Two protons and eight neutrons in the 0g9/2 shell with J = 0 and J = 2 pairing: bounds on the lowest T = 3 level

Two protons and eight neutrons occupy one j = 9/2 orbit, a finite basis of 20 states, as in the simplest model of ⁹⁰Mo on a ⁸⁰Zr core. In MeV,
H = −n₀ − n₂,
where n_J counts the pairs of angular momentum J = 0, …, 9 (isospin 1 for even J, 0 for odd). Bound E, the lowest of the 135 levels with isospin T = 3 and any total spin I.

Bounds are rounded outwards (lower ones down, upper ones up), and the certificate's collected terms down. Gaps and percentages come from the printed numbers.

⟨H⟩ depends only on the mean n_J ≥ 0, so minimizing it under any conditions that every state obeys bounds E from below. There are 10·9/2 = 45 pairs, so E ≥ 45·(−1) = −45. Written as a sum over pairs, T² fixes Y = n₀ + n₂ + n₄ + n₆ + n₈ at T(T + 1)/2 + 3·10·8/8 = 36. These sum rules give −36.00, at n₀ = 36 and n₁ = 9.

The square of the rank-k multipole operator (k = 1, …, 9) can't be negative. Recoupled into pairs, it is G_k = 10 + 2 Σ R_k(J) n_J ≥ 0, with R_k(J) = −10(−1)^J{9/2 9/2 J; 9/2 9/2 k} (a 6j symbol). The isovector one (k ≥ 1) is G′_k = 30 + 2 (Σ_(J even) − 3 Σ_(J odd)) R_k(J) n_J ≥ 0. The SO(5) quasi-spin Casimir gives n₀ = [(10 − v)(16 − v)/4 + t(t + 1) − 12]/10 at seniority v and reduced isospin t. State counting allows (v, t) = (0, 0), (2, 1), (4, 2), (4, 1) and (4, 0), with n₀ = 14/5, 9/5, 6/5, 4/5 and 3/5, so 3/5 ≤ n₀ ≤ 14/5.

Of these 20 inequalities the minimum violates ten. Each step imposes the violated one that raises the bound most. Only the closest runners-up are named, and bounds come from the unrounded minima.
1. G₁ = 10 − (198 n₀ + 190 n₁ + 174 n₂ + 150 n₃ + 118 n₄ + 78 n₅ + 30 n₆ − 26 n₇ − 90 n₈ − 162 n₉)/99 is −79.3 there. Imposing G₁ ≥ 0 gives E ≥ −21.55, at n₂ = 237/11, n₈ = 159/11 and n₉ = 9. In its place, G₉ (which was −47) would give −22.67, G′₉ (which was −86) would give −27.50 and G₃ (which was −76) would give −31.37.
2. G₉ = 10 − (92378 n₀ − 75582 n₁ + 50388 n₂ − 27132 n₃ + 11628 n₄ − 3876 n₅ + 969 n₆ − 171 n₇ + 19 n₈ − n₉)/46189 is −13.5 there. Imposing G₉ ≥ 0 gives E ≥ −15.72, at n₁ ≈ 4.37, n₂ ≈ 15.72, n₈ ≈ 20.28 and n₉ ≈ 4.63. In its place, G₃ (which was −14) would give −16.39, G′₁ (which was −39) would give −17.90 and G′₃ (which was −15) would give −19.12.
3. G₃ = 10 − (6006 n₀ + 4550 n₁ + 2093 n₂ − 555 n₃ − 2429 n₄ − 2709 n₅ − 1120 n₆ + 1568 n₇ + 2940 n₈ − 1764 n₉)/3003 is −24.7 there. Imposing G₃ ≥ 0 gives E ≥ −11.88, at n₁ ≈ 2.00, n₂ ≈ 11.87, n₆ ≈ 15.40, n₈ ≈ 8.73 and n₉ ≈ 7.00. In its place, G′₉ (which was −8.6) would give −13.75.
4. G₆ = 10 + (858 n₀ + 130 n₁ − 416 n₂ − 160 n₃ + 328 n₄ + 104 n₅ − 365 n₆ + 247 n₇ − 75 n₈ + 9 n₉)/429 is −15.4 there. Imposing G₆ ≥ 0 gives E ≥ −10.26, at n₁ ≈ 2.004, n₂ ≈ 10.260, n₄ ≈ 7.818, n₆ ≈ 5.399, n₈ ≈ 12.523 and n₉ ≈ 6.996. In its place, G′₁ (which was −10) would give −11.35.
5. G₈ = 10 + (4862 n₀ − 2210 n₁ − 884 n₂ + 2380 n₃ − 2108 n₄ + 1156 n₅ − 425 n₆ + 103 n₇ − 15 n₈ + n₉)/2431 is −3.35 there. Imposing G₈ ≥ 0 gives E ≥ −9.78, at n₀ ≈ 1.06, n₁ ≈ 2.08, n₂ ≈ 8.71, n₄ ≈ 6.33, n₆ ≈ 8.61, n₈ ≈ 11.29 and n₉ ≈ 6.92. In its place, G′₁ (which was −10) would give −9.88.
6. G′₁ = 30 − (198 n₀ − 570 n₁ + 174 n₂ − 450 n₃ + 118 n₄ − 234 n₅ + 30 n₆ + 78 n₇ − 90 n₈ + 486 n₉)/99 is −9.31 there. Imposing G′₁ ≥ 0 gives E ≥ −9.74, at n₁ ≈ 0.9110, n₂ ≈ 9.734, n₃ ≈ 2.031, n₄ ≈ 7.824, n₅ ≈ 0.03587, n₆ ≈ 4.397, n₈ ≈ 14.044 and n₉ ≈ 6.022. In its place, G′₂ (which was −2.4) would give −9.76.
7. Imposing n₀ ≥ 3/5 gives E ≥ −9.63, at n₀ = 3/5, n₁ ≈ 1.624, n₂ ≈ 9.024, n₄ ≈ 6.336, n₅ ≈ 1.631, n₆ ≈ 7.099, n₈ ≈ 12.941 and n₉ ≈ 5.745. In its place, G₄ (which was −4.0) would give −9.71.
Now all 20 hold, and G₈ is no longer tight. For a certificate, subtract the conditions with rounded multipliers, collect terms, and give all 45 pairs the lowest coefficient:
H ≥ H − 0.1651 G₁ − 0.409 G₉ − 0.2396 G₃ − 0.1048 G₆ − 0.03676 G′₁ − 0.4216 (n₀ − 3/5) − 0.3023 (Y − 36)
≥ 0.8479 − 0.2326 n₀ − 0.2328 n₁ − 0.2328 n₂ − 0.1624 n₃ − 0.2327 n₄ − 0.2327 n₅ − 0.2328 n₆ + 0.0488 n₇ − 0.2328 n₈ − 0.2327 n₉
≥ 0.8479 − 45·0.2328 ≥ −9.63.
Leaving out one group at a time, the linear program falls to −23.26 without the odd-rank G_k, to −10.94 without the even-rank G_k, to −9.78 without the G′_k and to −9.71 without seniority.

Trial states in this sector bound E from above. The one of seniority 0, with n_J ≈ 2.80, 0.49, 3.77, 1.15, 6.79, 1.80, 9.81, 2.45, 12.83, 3.11, gives E ≤ −6.57. The best T = 3 vector in 145 determinants (50 ms), with n_J ≈ 1.84, 0.59, 5.10, 1.47, 6.69, 1.49, 9.48, 1.89, 12.89, 3.55, gives E ≤ −6.94. The best vector's excess of 2.69 MeV over −9.63 comes from the certificate's terms (multiplier times value in the unrounded state), led by 0.2816·1.89 for n₇ (20%), 0.4216·1.24 for (n₀ − 3/5) (19%), 0.1048·4.68 for G₆ (18%), 0.03676·12.9 for G′₁ (18%) and 0.409·0.825 for G₉ (13%).

For O of the form a†a†a† (T1) or a†a†a (T2), the three-body terms of O†O + OO† ≥ 0 cancel, which leaves 49 matrix conditions on the n_J, of size ≤ 10. Step 7 violates 22, above all T2 at rank 11/2 and isospin 1/2. That one implies −10 n₀ + 55 n₁ − 33 n₂ + 140 n₃ − 8 n₄ + 54 n₅ − n₆ + 24 n₇ + 17 n₈ − 51 n₉ ≥ 0, where step 7 has −257, and this cut alone gives −9.20. With all 49, a minimum (uncertified) has n_J ≈ 0.86, 0.89, 6.75, 1.18, 6.78, 1.51, 8.51, 1.25, 13.11, 4.17.
conditions | E ≥ | gap | time
sum rules | −36.00 | 1358% | <1 ms
linear program | −9.63 | 126% | 4 ms
+ T1 | −8.93 | 93% | 40 ms
+ T2 | −7.61 | 31% | 0.1 s
Gaps to the upper bound are shares of the 2.14 MeV of binding below −4.80, the mean energy of all T = 3 states. So −7.61 ≤ E ≤ −6.94 MeV, with the lower bound from the T2 row, whose own certificate isn't printed.

At fixed I, Σ J(J + 1) n_J is fixed too, and each spin gets its own two lower bounds and upper bound. Here are eight of them.
I | levels | linear program | + T1, T2 | E ≤
0 | 4 | −9.63 | −7.60 | −6.94
1 | 3 | −9.53 | −7.60 | −6.60
2 | 11 | −9.59 | −7.61 | −6.78
3 | 9 | −9.55 | −7.59 | −6.77
4 | 15 | −9.50 | −7.53 | −6.64
5 | 12 | −9.43 | −7.45 | −5.96
6 | 16 | −9.35 | −7.36 | −6.04
7 | 12 | −9.26 | −7.25 | −5.97
The lowest T = 3 level lies at or below −6.94. Run on all 17 possible spins, listed or not, the linear program excludes none. Adding T1 and T2 leaves I ≤ 8, the least bound among the rest being −6.93 at I = 9.